Contact wells on a network of wires

(a) A network has the vertices A, B, C, D, wires of lengths AB = 1, AC = 1, CD = 1 and BD = 1, and one infinite lead at A, one infinite lead at C and one infinite lead at D. A continuous ψ on it has the energy ∫ψ′² − Σgᵢψ(i)², with g = (1/2, 3/2, 3/2, 1) at the vertices. Enclose the lowest energy E₀.
(b) As in (a), with g = (1/2, 3/2, 3/2, 2).
(c) As in (a), with g = (1/2, 3/2, 3/2, 3).

Bounds are rounded outwards (lower ones down, upper ones up). Gaps and percentages come from the rounded numbers as printed.

(a) At fixed values v on the wells, the least ∫(ψ′² + κ²ψ²) is κv·Mv. A stretch of length L adds coth κL to M's diagonal at both ends and −1/sinh κL between them, and a half-line adds 1. So E₀ ≥ −κ² exactly when κM − diag g ≥ 0, and as no off-diagonal entry is positive it is enough that κ(Mv)ᵢ ≥ gᵢvᵢ for one positive v. Rational e^κ makes M rational.

κ = ln 4 gives (coth, 1/sinh) = (17/15, 8/15) for L = 1. With v = (1, 1, 1, 1),
  (11/5) ln 4 ≥ 1/2, as (Mv)₁ = 49/15 − 8/15 − 8/15 = 11/5
  (6/5) ln 4 ≥ 3/2, as (Mv)₂ = −8/15 + 34/15 − 8/15 = 6/5
  (11/5) ln 4 ≥ 3/2, as (Mv)₃ = −8/15 + 49/15 − 8/15 = 11/5
  (11/5) ln 4 ≥ 1, as (Mv)₄ = −8/15 − 8/15 + 49/15 = 11/5
so E₀ ≥ −ln²4 > −1.9219.

κ = ln(5/2) gives (coth, 1/sinh) = (29/21, 20/21) for L = 1. With v = (4, 7, 4, 4),
  (32/7) ln(5/2) ≥ 2, as (Mv)₁ = 316/21 − 20/3 − 80/21 = 32/7
  (82/7) ln(5/2) ≥ 21/2, as (Mv)₂ = −80/21 + 58/3 − 80/21 = 82/7
  (52/7) ln(5/2) ≥ 6, as (Mv)₃ = −80/21 + 316/21 − 80/21 = 52/7
  (32/7) ln(5/2) ≥ 4, as (Mv)₄ = −20/3 − 80/21 + 316/21 = 32/7
so E₀ ≥ −ln²(5/2) > −0.8396.

κ = ln(7/3) gives (coth, 1/sinh) = (29/20, 21/20) for L = 1. Then v = (8, 17, 9, 10) has Mv = (39/10, 152/5, 81/5, 117/10), and κv·Mv = (156/5 + 2584/5 + 729/5 + 117) ln(7/3) < 32 + 867/2 + 243/2 + 100 = Σgv². So E₀ ≤ −ln²(7/3) < −0.7179.

So −0.8396 ≤ E₀ ≤ −0.7179, a gap of 17% of |E₀|. Numerically (uncertified) E₀ ≈ −0.71822. On the same scale the lower bounds −1.9219 and −0.8396 miss it by 168% and 17%, and the upper by 0.045%.

(b) κ = ln 4 gives (coth, 1/sinh) = (17/15, 8/15) for L = 1. With v = (1, 1, 1, 1),
  (11/5) ln 4 ≥ 1/2, as (Mv)₁ = 49/15 − 8/15 − 8/15 = 11/5
  (6/5) ln 4 ≥ 3/2, as (Mv)₂ = −8/15 + 34/15 − 8/15 = 6/5
  (11/5) ln 4 ≥ 3/2, as (Mv)₃ = −8/15 + 49/15 − 8/15 = 11/5
  (11/5) ln 4 ≥ 2, as (Mv)₄ = −8/15 − 8/15 + 49/15 = 11/5
so E₀ ≥ −ln²4 > −1.922.

κ = ln(8/3) gives (coth, 1/sinh) = (73/55, 48/55) for L = 1. With v = (10, 23, 12, 19),
  6 ln(8/3) ≥ 5, as (Mv)₁ = 402/11 − 1104/55 − 576/55 = 6
  (1966/55) ln(8/3) ≥ 69/2, as (Mv)₂ = −96/11 + 3358/55 − 912/55 = 1966/55
  (204/11) ln(8/3) ≥ 18, as (Mv)₃ = −96/11 + 2412/55 − 912/55 = 204/11
  (2139/55) ln(8/3) ≥ 38, as (Mv)₄ = −1104/55 − 576/55 + 3819/55 = 2139/55
so E₀ ≥ −ln²(8/3) > −0.963.

κ = ln(5/2) gives (coth, 1/sinh) = (29/21, 20/21) for L = 1. Then v = (1, 2, 1, 2) has Mv = (19/21, 8/3, 19/21, 14/3), and κv·Mv = (19/21 + 16/3 + 19/21 + 28/3) ln(5/2) < 1/2 + 6 + 3/2 + 8 = Σgv². So E₀ ≤ −ln²(5/2) < −0.839.

So −0.963 ≤ E₀ ≤ −0.839, a gap of 13% of |E₀|. Numerically (uncertified) E₀ ≈ −0.9409. On the same scale the lower bounds −1.922 and −0.963 miss it by 104% and 2.3%, and the upper by 11%.

(c) κ = ln 4 gives (coth, 1/sinh) = (17/15, 8/15) for L = 1. With v = (1, 1, 1, 1),
  (11/5) ln 4 ≥ 1/2, as (Mv)₁ = 49/15 − 8/15 − 8/15 = 11/5
  (6/5) ln 4 ≥ 3/2, as (Mv)₂ = −8/15 + 34/15 − 8/15 = 6/5
  (11/5) ln 4 ≥ 3/2, as (Mv)₃ = −8/15 + 49/15 − 8/15 = 11/5
  (11/5) ln 4 ≥ 3, as (Mv)₄ = −8/15 − 8/15 + 49/15 = 11/5
so E₀ ≥ −ln²4 > −1.922.

κ = ln(10/3) gives (coth, 1/sinh) = (109/91, 60/91) for L = 1. With v = (2, 5, 3, 6),
  (138/91) ln(10/3) ≥ 1, as (Mv)₁ = 618/91 − 300/91 − 180/91 = 138/91
  (610/91) ln(10/3) ≥ 15/2, as (Mv)₂ = −120/91 + 1090/91 − 360/91 = 610/91
  (447/91) ln(10/3) ≥ 9/2, as (Mv)₃ = −120/91 + 927/91 − 360/91 = 447/91
  (1374/91) ln(10/3) ≥ 18, as (Mv)₄ = −300/91 − 180/91 + 1854/91 = 1374/91
so E₀ ≥ −ln²(10/3) > −1.450.

κ = ln 3 gives (coth, 1/sinh) = (5/4, 3/4) for L = 1. Then v = (1, 2, 1, 2) has Mv = (5/4, 11/4, 5/4, 19/4), and κv·Mv = (5/4 + 11/2 + 5/4 + 19/2) ln 3 < 1/2 + 6 + 3/2 + 12 = Σgv². So E₀ ≤ −ln²3 < −1.206.

So −1.450 ≤ E₀ ≤ −1.206, a gap of 18% of |E₀|. Numerically (uncertified) E₀ ≈ −1.3323. On the same scale the lower bounds −1.922 and −1.450 miss it by 44% and 8.8%, and the upper by 9.5%.